The monomer–dimer gas on the face-centred cubic lattice with two types of bond

The infinite face-centred cubic lattice has a site at each integer (r₁,r₂,r₃). Sites that differ by (1,0,0), (0,1,0) or (0,0,1) share a bond of type 1, and those that differ by (1,−1,0), (1,0,−1) or (0,1,−1) share a bond of type 2. Dimers cover bonds, no two sharing a site, with activity 3z on type 1 and z on type 2, where z = 1/4. Bound the pressure p = lim (ln Z)/N per site.

Bounds are rounded outwards (lower ones down, upper ones up), and the gaps between them come from the printed numbers.

By Heilmann–Lieb the matching polynomial's roots are real, with squares x ≤ 4×23 = 92, as a path continues along bonds of total weight at most 23. So p is the mean of g(x) = ½ ln(1 + (1/4)x), whose derivatives alternate in sign. By Godsil, ⟨xᵏ⟩ counts closed walks of length 2k on the tree of self-avoiding paths, each outward step weighted by its activity over z.

From any site, the paths of 1, 2, … steps weigh 24, 516, 10776, 221532, and the closed walks of 2, 4, … steps 24, 24² + 6×3×21 + 6×23 = 1092, 24³ + 2×24×516 + 6×3×21² + 6×23² + 10776 = 60480, then 3691356 and 238748784.
With eight rings of 3 bonds per cell, of total weight 56, the mean first departs from that on the tree of all non-reversing paths at k = 3: 60816 − 6×56 = 60480.

For k = 0, 1, …, the moments mₖ = ⟨xᵏ⟩ begin 1, 24, 1092, 60480, 3691356, 238748784, 16047903264, 1108658181312. The means of (92 − x)xᵏ begin 68, 1116, 39984, 1872804, 100855968, 5916984864.

A Gauss, Radau or Lobatto rule replaces the spectrum by a few weighted nodes with the same moments up to order K, fixing none, one or both ends of x's range as nodes. The others are the roots of a polynomial that is orthogonal under the weight which vanishes at those ends. The rule integrates a Hermite interpolant of g, whose remainder has one sign, so rules with a node at 0 give lower bounds and the others upper bounds.
K = 1: Lobatto gives (17/23) g(0) + (6/23) g(92), so p ≥ 0.414.
   Gauss gives g(24), so p ≤ 0.973.
K = 2: Radau gives (43/91) g(0) + (48/91) g(91/2), so p ≥ 0.663.
   Radau gives 0.8996 g(279/17) + (129/1285) g(92) ≈ 0.733 + 0.160, so p ≤ 0.893.
K = 3: Lobatto gives 0.4006 g(0) + 0.5545 g(3332/93) + 0.04492 g(92) ≈ 0 + 0.637 + 0.071, so p ≥ 0.708.
   Gauss, from the roots of 43x² − 2856x + 21588, gives 0.6879 g(8.698) + 0.31214 g(57.721) ≈ 0.3973 + 0.4271, so p ≤ 0.825.
K = 4: Radau, from the roots of 1799x² − 156586x + 2591183, gives 0.30782 g(0) + 0.48984 g(22.22) + 0.20234 g(64.82) ≈ 0 + 0.4605 + 0.2878, so p ≥ 0.748.
   Radau, from the roots of 30697x² − 1723511x + 10236021, gives 0.61695 g(6.751) + 0.36159 g(49.40) + 0.021462 g(92) ≈ 0.305 + 0.469 + 0.034, so p ≤ 0.808.
K = 5: Lobatto, from the roots of x² − 76.68x + 1069, gives 0.27561 g(0) + 0.46526 g(18.32) + 0.24858 g(58.36) + 0.010550 g(92) ≈ 0 + 0.400 + 0.341 + 0.017, so p ≥ 0.758.
   Gauss, from the roots of 797627x³ − 85777268x² + 2234893139x − 8209139640, gives 0.5039 g(4.379) + 0.3558 g(33.96) + 0.14034 g(69.199) ≈ 0.1863 + 0.4003 + 0.2040, so p ≤ 0.791.

Gaps are relative to the last row's midpoint, p ≈ 0.776.
K | p ≥ | p ≤ | gap/p
6 | 0.768 | 0.786 | 2.3%
7 | 0.770 | 0.781 | 1.4%
These rules and 7 exact moments took 1 s. The Mayer series begins 3 − 273/16 + 315/2 − 922839/512 ≈ −1659, with growing terms. At K = 6, knowing only x ≤ 184 gives p ≤ 0.789, and having no ceiling p ≤ 0.791, which multiply the gap by 1.2 and 1.3.

The covered share of the sites is ρ = ⟨zx/(1 + zx)⟩. Its derivatives in x alternate too, and the rules without the top node are Padé approximants. These are the first few.
ρ ≤ 24z/(1 + 24z) ≤ 0.8572
ρ ≥ 48z/(2 + 91z) ≥ 0.4848
ρ ≤ (1032z + 21588z²)/(43 + 2856z + 21588z²) ≤ 0.7631
ρ ≥ (43176z + 1793556z²)/(1799 + 156586z + 2591183z²) ≥ 0.6056
K = 7 gives 0.654 ≤ ρ ≤ 0.692. The Bethe approximation, which ignores rings, gives p ≈ 0.7775, and that is not excluded by the bounds.